Closed-walk bounds for the Γ-matrix Kitaev model on a four-coordinated cubic net, K = (1, 1)

Spins 3/2, each with five anticommuting Hermitian matrices Γ that square to 1, sit on an infinite four-coordinated cubic net. Its 3D cell has twelve sites (A1 to A12), and A8(0,−1,0) is A8 shifted by (0,−1,0) cells. Each cell's 24 bonds form two symmetry classes:
class 1, K₁ = 1: A1–A2, A1–A8, A2–A8(0,−1,0), A3–A9, A3–A12, A4–A6(−1,−1,−1), A4–A7, A5–A10(1,0,0), A5–A11, A6–A7, A9–A12(0,0,1), A10–A11 (making chains)
class 2, K₂ = 1: A1–A6, A1–A9, A2–A3, A2–A5, A3–A4, A4–A5(−1,0,−1), A6–A10(1,1,0), A7–A8, A7–A12, A8–A11(0,1,0), A9–A10, A11–A12(0,0,1) (making chains)
A site uses a different Γ for each of its bonds in H = Σ K ΓᵢΓⱼ. Bound the ground-state energy per site, e, without assuming a flux sector.

Bounds are rounded outwards (lower ones down, upper ones up), and any percentage after “over” down. Gaps come from the printed bounds.

Kitaev's mapping turns H into free Majorana fermions with conserved bond signs uᵢⱼ = −uⱼᵢ = ±1. For the best signs, e = −⟨|ε|⟩/2, averaged over the eigenvalues ε of Mᵢⱼ = iKuᵢⱼ. Row sums show |ε| ≤ 4. The moments μₙ = ⟨εⁿ⟩ count closed walks, and odd loops cancel against their reverses. Let w₁, w₂, w₃ be the mean product of iu around these loops, from −1 (π flux) to 1:
w₁: A1–A2–A3–A9, six squares a cell
w₂: A1–A2–A5–A11–A10–A9, 24 hexagons a cell
w₃: A1–A2–A3–A12–A7–A6, eight hexagons a cell
With ΣK² = 4 at A1,
  μ₂ = 4
  μ₄ = 28 + 4w₁
  μ₆ = 232 + 72w₁ + 24w₂ + 8w₃
  μ₈ = 2096 + 1008w₁ + 576w₂ + 192w₃ + 32v
where −1 ≤ v ≤ 1 averages the twelve further loops a cell that 8 steps can trace.

Cauchy–Schwarz gives e ≥ −√μ₂/2 ≥ −1.0000. An even polynomial that touches t = |ε| from above at 3/2 and 3 uses more:
  8019 + 6075t² − 432t⁴ + 16t⁶ − 13122t = (2t − 3)²(t − 3)²(99 + 36t + 4t²) ≥ 0.
Averaging gives 13122⟨|ε|⟩ ≤ 23935 − 576w₁ + 384w₂ + 128w₃, which is at most 25023, at w₁ = −1, w₂ = 1 and w₃ = 1. So e ≥ −8341/8748 > −0.9535.

For a trial sector, take u = 1 along each bond as listed, but −1 on A2–A8(0,−1,0), A3–A12, A4–A6(−1,−1,−1), A6–A10(1,1,0), A7–A12, A1(0,0,1)–A8(0,0,1), A1(0,0,1)–A6(0,0,1) and A2(0,0,1)–A5(0,0,1), repeated by (1,1,2), (1,0,0) and (0,1,0). Then w₁ = −1, w₂ = 0 and w₃ = 0, and this sector has μ₄ = 24 and μ₆ = 160. Hölder's inequality gives e ≤ −√(μ₂³/μ₄)/2 ≤ −0.8164, and polynomials under |ε| of degree 8, 12 and 32 give −0.8705, −0.8872 and −0.9009. An uncertified band sum is −0.9030.

Any even polynomial above |ε| on [0, 4] bounds e from below once every loop is given its worst flux. A linear program picks one of each degree, and Sturm's theorem checks it. An entry keeps the bound of an earlier polynomial, of the same or a lower degree, where that is higher. The last two columns describe the uncertified optimum, and like the gap they use the loop relations.
degree | loop types | e ≥ | with loop relations | relative gap to −0.9009 | touches at t | w₁, w₂, w₃
2 | 0 | −1.0000 | −1.0000 | 11% | 2.0 | –
4 | 1 | −0.9701 | −0.9701 | 7.7% | 1.8, 4.0 | −1
6 | 3 | −0.9531 | −0.9265 | 2.8% | 1.2, 2.8 | −0.71, 0.15, 0.15
8 | 4 | −0.9501 | −0.9207 | 2.2% | 1.1, 2.6, 4.0 | −0.88, 0.06, 0.06
10 | 25 | −0.9501 | −0.9154 | 1.6% | 1.0, 2.4, 3.2 | −0.77, 0.12, 0.12
12 | 61 | −0.9497 | −0.9144 | 1.5% | 1.0, 2.4, 3.2, 4.0 | −0.63, 0.18, 0.18
14 | 362 | −0.9497 | −0.9143 | 1.5% | 1.0, 2.4, 3.2, 4.0 | −0.55, 0.23, 0.23
Loops of types 1 and 2 merge into one of type 2, whose sign is their product. That relation requires −w₁ + 2w₂ ≤ 1. Without the relations, the optimum at degree 6 has w₁ = −1 and w₂ = 1, which makes the left side 3.

The best lower bound is the table's entry for degree 14 with loop relations, from a separate polynomial that isn't printed. So −0.9143 ≤ e ≤ −0.9009. At degree 14 with the loop relations, w₁ ≥ 0.49 would force e ≥ −0.9008, so over 25% of those squares have π flux; and w₂ ≥ 0.75 would force e ≥ −0.9006, so over 12% of those hexagons have π flux; and w₂ ≤ −0.3 would force e ≥ −0.9008, so over 35% of those hexagons have zero flux. The 0.0134 between the bounds is too wide for this energy argument to fix the sign of w₁, w₂ or w₃.